The ground-state spin of Mn₁₀ as a 10-site fragment of the face-centred cubic lattice

All 10 sites are Mn²⁺ (s = 5/2). H = Σ J Sᵢ·Sⱼ over 13 bonds (model values, cm⁻¹):
J = 2 on 1–3, 1–4, 2–3, 2–5, 3–4, 3–5, 3–6, 6–7, 7–8, 7–9, 7–10, 8–9, 8–10
Without diagonalizing, which total spin from 0 to 25 has the least energy E(S)? M is the total Sᶻ.

Bounds are rounded outwards (lower ones down, upper ones up) unless marked “about”. Differences and the percentage come from the printed bounds.

Lieb–Mattis fails on the loop 1–3–4–1, with its 3 antiferromagnetic bonds. A best collinear state turns 3, 7, 8 down and frustrates 1–4, 2–5, 7–8, for an energy −162.5 + 2×37.5 = −87.5 and |M| = 10. Others tie with it at |M| = 0 and 5. A matrix-product state certifies E(4) ≤ −119.54. Any sector with a lower bound above that is out.

Split H − 8.4M into solvable pieces, whose minima add up to a lower bound. S(A) sums the spins on the sites A, and a ⊗ b → c gives the sizes of two spins and of their sum. M′ is a piece's own M:
  S₁·S₄ − 5M′ is least at 5/2 ⊗ 5/2 → 4: 1.25 − 5×4 = −18.75; likewise S₂·S₅
  0.2 S₃·S₆ − 0.2M′ is least at 5/2 ⊗ 5/2 → 0: 0.2×(−8.75) − 0.2×0 = −1.75
  0.4 S₈·S₉ − 1.2M′ is least at 5/2 ⊗ 5/2 → 2: 0.4×(−5.75) − 1.2×2 = −4.7; likewise S₈·S₁₀
  0.2 S₃·S(1,6) − 0.7M′ is least at 5/2 ⊗ 5 → 5/2: 0.2×(−15) − 0.7×(5/2) = −4.75; likewise S₃·S(2,6), S₃·S(4,6) and S₃·S(5,6)
  0.8 S₃·S(1,2,4,5,6) is least at 5/2 ⊗ 25/2 → 10: 0.8×(−33.75) = −27
  0.2 S₆·S(3,7) is least at 5/2 ⊗ 5 → 5/2: 0.2×(−15) = −3
  0.8 S₇·S(6,9) − 2.7M′ is least at 5/2 ⊗ 5 → 5/2: 0.8×(−15) − 2.7×(5/2) = −18.75; likewise S₇·S(6,10)
  0.2 S₇·S(6,9,10) is least at 5/2 ⊗ 15/2 → 5: 0.2×(−21.25) = −4.25
  0.6 S₈·S(9,10) − 3M′ is least at 5/2 ⊗ 5 → 9/2: 0.6×(−7) − 3×(9/2) = −17.7
  0.5 S(1,3,4)² − 2.7M′ is least at spin 5/2: 0.5×8.75 − 2.7×(5/2) = −2.375; likewise S(2,3,5)²
  0.5 S(7,8,9)² − 1.5M′ is least at spin 1/2: 0.5×0.75 − 1.5×(1/2) = −0.375; likewise S(7,8,10)²
Bonds in several pieces get their full J: 1 + 0.8 + 0.2 = 2 on 1–3, 7–9; 2×1 = 2 on 1–4, 7–8; 0.8 + 6×0.2 = 2 on 3–6; 2×0.8 + 2×0.2 = 2 on 6–7; 1 + 0.6 + 0.4 = 2 on 8–9 (and bonds equivalent by symmetry). The pieces' fields total 5 + 2.7 + 0.7 = 8.4 on 1, 2, 4, 5; 2×2.7 + 4×0.7 + 0.2 = 8.4 on 3, 6; 2×2.7 + 2×1.5 = 8.4 on 7; 3 + 2×1.5 + 2×1.2 = 8.4 on 8; 3 + 2.7 + 1.5 + 1.2 = 8.4 on 9, 10. Subtract the squares' s(s+1) terms, 52.5. The sum is −2×18.75 − 1.75 − 2×4.7 − 4×4.75 − 27 − 3 − 2×18.75 − 4.25 − 17.7 − 2×2.375 − 2×0.375 − 52.5 = −215.1, so at M = S, E(S) ≥ −215.1 + 8.4S. That reaches −119.54 at S ≈ 11.38, and excludes S ≥ 12.

A moment bound minimizes ⟨H⟩ requiring only ⟨O†O⟩ ≥ 0 for spin polynomials O of a given degree (at degree 3, scalars and vectors on connected sites), and that S² acts as S(S+1) in the moments used. Optimality adds two facts about a sector's lowest state: ⟨[H, Sᵢ·Sⱼ×Sₖ]⟩ = 0, and ⟨[O, [H, O]]⟩ ≥ 0 for O = Σ c Sᵢ·Sⱼ. Certified bounds on E(S) (costs are for S = 4), with a dash where one wasn't run:
S | multiplets | degree 1 (18 moments, <0.1 s) ≥ | degree 2 (249, 0.3 s) ≥ | + optimality (249, 0.3 s) ≥ | + degree 3 (679, 1 s) ≥ | trial ≤
0 | 70,146 | −123.87 | −111.48 | – | – | –
1 | 204,050 | −129.95 | −114.83 | – | – | –
2 | 319,725 | −134.00 | −117.55 | – | – | –
3 | 407,925 | −137.00 | −119.15 | −119.13 | −119.02 | −118.50
4 | 463,155 | −138.96 | −119.69 | −119.67 | −119.56 | −119.54
5 | 484,155 | −139.91 | −119.22 | −119.20 | −119.08 | −118.56
6 | 473,670 | −139.90 | −117.96 | – | – | –
7 | 437,590 | −139.19 | −116.02 | – | – | –
8 | 383,670 | −137.80 | −113.40 | – | – | –
9 | 320,166 | −135.75 | −110.12 | – | – | –
10 | 254,639 | −133.04 | −106.16 | – | – | –
11 | 193,095 | −129.65 | −101.53 | – | – | –
The spins not listed are already excluded.

Degree 1 removes none; degree 2 removes S = 0 to 3 and 5 to 11. E(4) is enclosed to 0.02 cm⁻¹ (0.017% of 119.54). So the ground state has S = 4, and not the collinear 0, 5 or 10. The lowest level of another spin lies between −119.08 + 119.54 = 0.46 and −118.56 + 119.56 = 1 cm⁻¹ higher. In H − hM, no higher spin crosses before h = 0.46 cm⁻¹, about 0.49 T at g = 2 (0.9337 cm⁻¹ per tesla).

Uncertified mean ⟨Sᶻᵢ⟩ at M = S = 4 in the last relaxation (trial state in brackets): 0.90 (0.90) on {1,2,4,5}, −1.95 (−1.95) on {3}, 2.08 (2.08) on {6}, −1.86 (−1.86) on {7}, −1.52 (−1.52) on {8}, 1.82 (1.82) on {9,10}. Over all sites they add up to M, apart from rounding.